Band minimum with Rashba spin–orbit coupling, in a rectangular lattice with plane group p2gg

A spin-½ particle in the infinite plane has H = p² + 1.5 p₁σy − 1.5 p₂σx + V, where p₁ and p₂ are the components of −i∇ along ∇x and across it (on the side of ∇y), and

V = −2.5 C₁ − 2 C₂ + 3 C₃
C₁ = cos x cos y
C₂ = sin 2x sin y
C₃ = sin x sin 2y

The coordinates are the phases bᵢ·r of the cell's reciprocal basis, so ∇² = ∂x² + 1.5∂y², with energies in units of ħ²b₁²/2m. Reciprocal vectors G = (h, j) have integer entries, and |G|² = h² + 1.5j². Bound its least energy E₁ over all Bloch vectors.

Bounds are rounded outwards (lower ones down, upper ones up), and squared distances are rounded up. Percentages come from the printed numbers.

Term by term V ≥ −(2.5×1 + 2×1 + 3×1) = −7.5, and subdividing the cell proves V ≥ v = −3.23. First bound E₀, the least energy of p² + V, whose eigenfunction is positive and so fully symmetric.

function | t = p² | mean square
f₁ = 1 | 0 | 1
f₂ = cos x cos y | 2.5 | 1/4
f₃ = cos 2x | 4 | 1/2
f₄ = sin 2x sin y | 5.5 | 1/4
f₅ = cos 2y | 6 | 1/2
f₆ = sin x sin 2y | 7 | 1/4
f₇ = cos 2x cos 2y | 10 | 1/4
f₈ = sin 3x sin 2y | 15 | 1/4
f₉ = sin 2x sin 3y | 17.5 | 1/4

C₁f₁ = f₂
C₂f₁ = f₄
C₃f₁ = f₆
Vf₁ = −2.5 f₂ − 2 f₄ + 3 f₆
C₁f₂ = (1/4) f₁ + (1/4) f₃ + (1/4) f₅ + (1/4) f₇
C₂f₂ = (1/4) f₆ + (1/4) f₈
C₃f₂ = (1/4) f₄ + (1/4) f₉
Vf₂ = −0.625 f₁ − 0.625 f₃ + 0.75 f₄ − 0.625 f₅ − 0.5 f₆ − 0.625 f₇ − 0.5 f₈ + 0.75 f₉

Orthogonal to f₁ and f₂, p² + V ≥ t + v ≥ 4 − 3.23 = 0.77. So E = −1.058 is a lower bound if the Schur complement of p² + V − E on f₁ and f₂ is nonnegative. Each other function lowers that by at most the product of its couplings over t + v − E, which leaves [[a, b], [b, c]], with
a = 1.058 − 1/3.328 − 2.25/4.828 ≥ 0.2914
c = 0.8895 − 0.1953125/1.828 − 0.140625/3.328 − 0.1953125/3.828 − 0.0625/4.828 − (25/256)/7.828 − 0.0625/12.828 − 0.140625/15.328 ≥ 0.6499
|b| = |−0.625 + 0.375/3.328 + 0.375/4.828| ≤ 0.4347
As a > 0 and ac ≥ b², E₀ ≥ −1.058. From above, f₁ + u f₂ has energy (−1.25 u + 0.625 u²)/(1 + 0.25 u²), and u = 0.83 gives E₀ ≤ −0.517. More functions give −0.7945 ≤ E₀ ≤ −0.7944.

Without V the least energy is min [p² − 1.5 |p|] = −0.5625, so E₁ ≥ −3.793. Multiplying the minimizing spinor plane wave by that eigenfunction gives E₁ ≤ E₀ − 0.5625 ≤ −1.356. Completing squares, H = (p₁ + 0.75σy)² + (p₂ − 0.75σx)² − 1.125 + V. A gauge field, even a matrix one, can't bring the kinetic energy below that of the spinor's modulus, so this diamagnetic inequality gives E₁ ≥ E₀ − 1.125 ≥ −1.920. Or give a share s of p² to the spin terms and the rest to V, and add the two parts' least energies. These rows include the best of s = 0.1, 0.2, …, 0.9:

s | spin part ≥ | lattice part ≥ | E₁ ≥
0.4 | −1.407 | −1.063 | −2.470
0.6 | −0.938 | −1.273 | −2.211
0.8 | −0.704 | −1.600 | −2.304

V's symmetries, with the spin turned to match, and time reversal leave 1/4 of the zone, a quadrilateral with corners Γ = (0, 0), X = (1/2, 0), Y = (0, 1/2) and S = (1/2, 1/2). Keep 230 spinor waves, and use H ≥ p² − 1.5 |p| − 3.23 on the rest, with |p| ≥ |G| − max |k|, in a Schur complement at energy 0.7, to get a lower matrix. Cut the domain into cells, and let μ be the lower matrix's least eigenvalue at k, which is at most the lowest band there. For any point c, μ − |k − c|² is concave in k, so its least value at the corners bounds the whole cell. With rounded entries, eight triangles give E₁ ≥ −1.641:

corners | μ there | c | squared distance to c | least difference
Γ, (0, 1/4), (1/8, 1/8) | −1.611, −1.619, −1.622 | (0, 0.14) | 0.030, 0.019, 0.016 | −1.641
Γ, (1/4, 0), (1/8, 1/8) | −1.611, −1.611, −1.622 | (0.12, 0.05) | 0.019, 0.021, 0.009 | −1.632
(0, 1/4), Y, (1/4, 1/4) | −1.619, −1.546, −1.599 | (0.08, 0.28) | 0.008, 0.079, 0.031 | −1.630
(1/8, 1/8), (0, 1/4), (1/4, 1/4) | −1.622, −1.619, −1.599 | (0.08, 0.19) | 0.009, 0.012, 0.035 | −1.634
(1/8, 1/8), (1/4, 0), (1/4, 1/4) | −1.622, −1.611, −1.599 | (0.21, 0.11) | 0.008, 0.020, 0.031 | −1.631
(1/4, 0), X, (1/4, 1/4) | −1.611, −1.534, −1.599 | (0.25, 0.11) | 0.019, 0.081, 0.030 | −1.630
(1/4, 1/4), Y, S | −1.599, −1.546, −1.497 | (0.2, 0.36) | 0.021, 0.070, 0.120 | −1.620
(1/4, 1/4), X, S | −1.599, −1.534, −1.497 | (0.4, 0.23) | 0.024, 0.090, 0.120 | −1.624

Ritz's value at (0, 5/32), found by the bisection below, gives E₁ ≤ −1.624218. The slack is the distance to the best upper bound, as a share of E₀ − E₁ ≈ 0.830. Now bisect the worst cell repeatedly, each half keeping its parent's bound if that is better. Here the corner values and distances aren't rounded.

method | E₁ ≥ | slack | time
diamagnetic | −1.920 | 36% | –
sharing, s = 0.6 | −2.211 | 71% | –
two triangles | −1.716 | 11% | 0.1 s
eight triangles | −1.639 | 1.8% | 0.7 s
30 triangles | −1.62489 | 0.081% | 2.8 s
120 triangles | −1.624239 | 0.0025% | 11 s

So −1.624239 ≤ E₁ ≤ −1.624218. At Γ the band is at least −1.611, so the minimum isn't there. The spin terms gain between 1.47 and 1.48 times what they do without V. At other couplings:

spin–orbit terms times | E₀ − E₁ | without V | a near-best k
0.5 | [0.194, 0.195] | 0.141 | (0.39, 0)
1 | [0.829, 0.830] | 0.563 | (0, 0.16)
1.5 | [1.731, 1.732] | 1.266 | (0.19, 0)